Gap of an XYZ ferromagnet at its factorizing field on the square–octagon lattice

Spins ½ sit on the square–octagon lattice (each site has 2 square bonds and 1 linking bond). H sums a term h over the bonds: P + (2/3)Q, where P projects on 2|↑↑⟩ − 3|↓↓⟩ and Q on the singlet. Bound the least nonzero level Δ in the limit of large tori.

All bounds are rounded outwards (lower ones down, upper ones up). The percentage width comes from the printed bounds.

In Pauli matrices, h = 5/12 − (31/78)XX′ + (5/78)YY′ + (1/12)ZZ′ − (5/52)(Z + Z′). The two uniform products of |↑⟩ ± (√6/3)|↓⟩ have zero energy, and overlap by 1/5 per site.

Upper bounds. Call one ground state's spin 0 and the orthogonal spin 1. Then h gives 01 the energy 31/39 and 11 the energy 1/13, with amplitude 5/39 for 01 ↔ 10 and −√6/13 for 01 ↔ 11. Waves of a few flips become orthogonal to both ground states on large tori. One flip spread evenly over all sites costs 3 × 12/13 = 36/13. The normalized uniform waves of one flip, two on square bonds and two on linking bonds have the matrix [[36/13,−2√6/13,−2√3/13], [−2√6/13,127/39,0], [−2√3/13,0,127/39]], whose lowest level gives Δ ≤ 2.50. The best one-flip Bloch wave found gives Δ ≤ 2.01. Allowing up to 5 moves away from one flip gains nothing in the first 3 digits.

Lower bounds come from H² ≥ γH. In H², products of disjoint bonds are ≥ 0, and adjacent ones obey {h,h′} ≥ −c(h + h′), with c set by the worse parity sector of three spins:
on ↓↑↑, ↑↓↑, ↑↑↓, ↓↓↓: h + h′ = [[25,−13,0,−18], [−13,26,−13,0], [0,−13,25,−18], [−18,0,−18,54]]/39, {h,h′} = [[312,−325,493,−720], [−325,338,−325,468], [493,−325,312,−720], [−720,468,−720,1458]]/1521, c = 181/975
Also (2/3)h ≤ h² ≤ h. So each bond is left with γ = 2/3 − 4 × 181/975 ≈ −0.076, which proves nothing.

Knabe's argument squares the star of bonds at each site, which counts each adjacent pair once and each h² twice. The star of 3 has gap (65 − 8√22)/39 ≥ 0.704. Then each bond is left with γ = 0.704 + 0.704 − 1, and Δ ≥ 0.408.
The squares of bonds have gap ≥ 1.28 (a root of 507x³ − 3549x² + 7624x − 5008). Square each instead, correct the count of h², and pay c for the adjacent pairs left over. Then the weakest bonds, the linking ones, are left with γ = 2/3 − 4 × 181/975 ≈ −0.076, which proves nothing.

A semidefinite program instead splits H² − γH, sharing out its nearby products and each P and Q among clusters so that every cluster's operator is ≥ 0:
clusters added | shapes so far | unknown weights | Δ ≥ | seconds
three connected sites | 2 | 6 | 0.0841 | 0.02
a site with its neighbours and all their mutual bonds | 3 | 12 | 0.605 | 0.04
loops of 4 and 8 sites | 5 | 26 | 1.46 | 0.6
all connected sets of 4 | 8 | 47 | 1.46 | 0.6
all connected sets of 5 | 15 | 133 | 1.50 | 0.8
Without the products of disjoint bonds, the last row would give 0.612.

So 1.50 ≤ Δ ≤ 2.01, a width of 25% of the upper bound.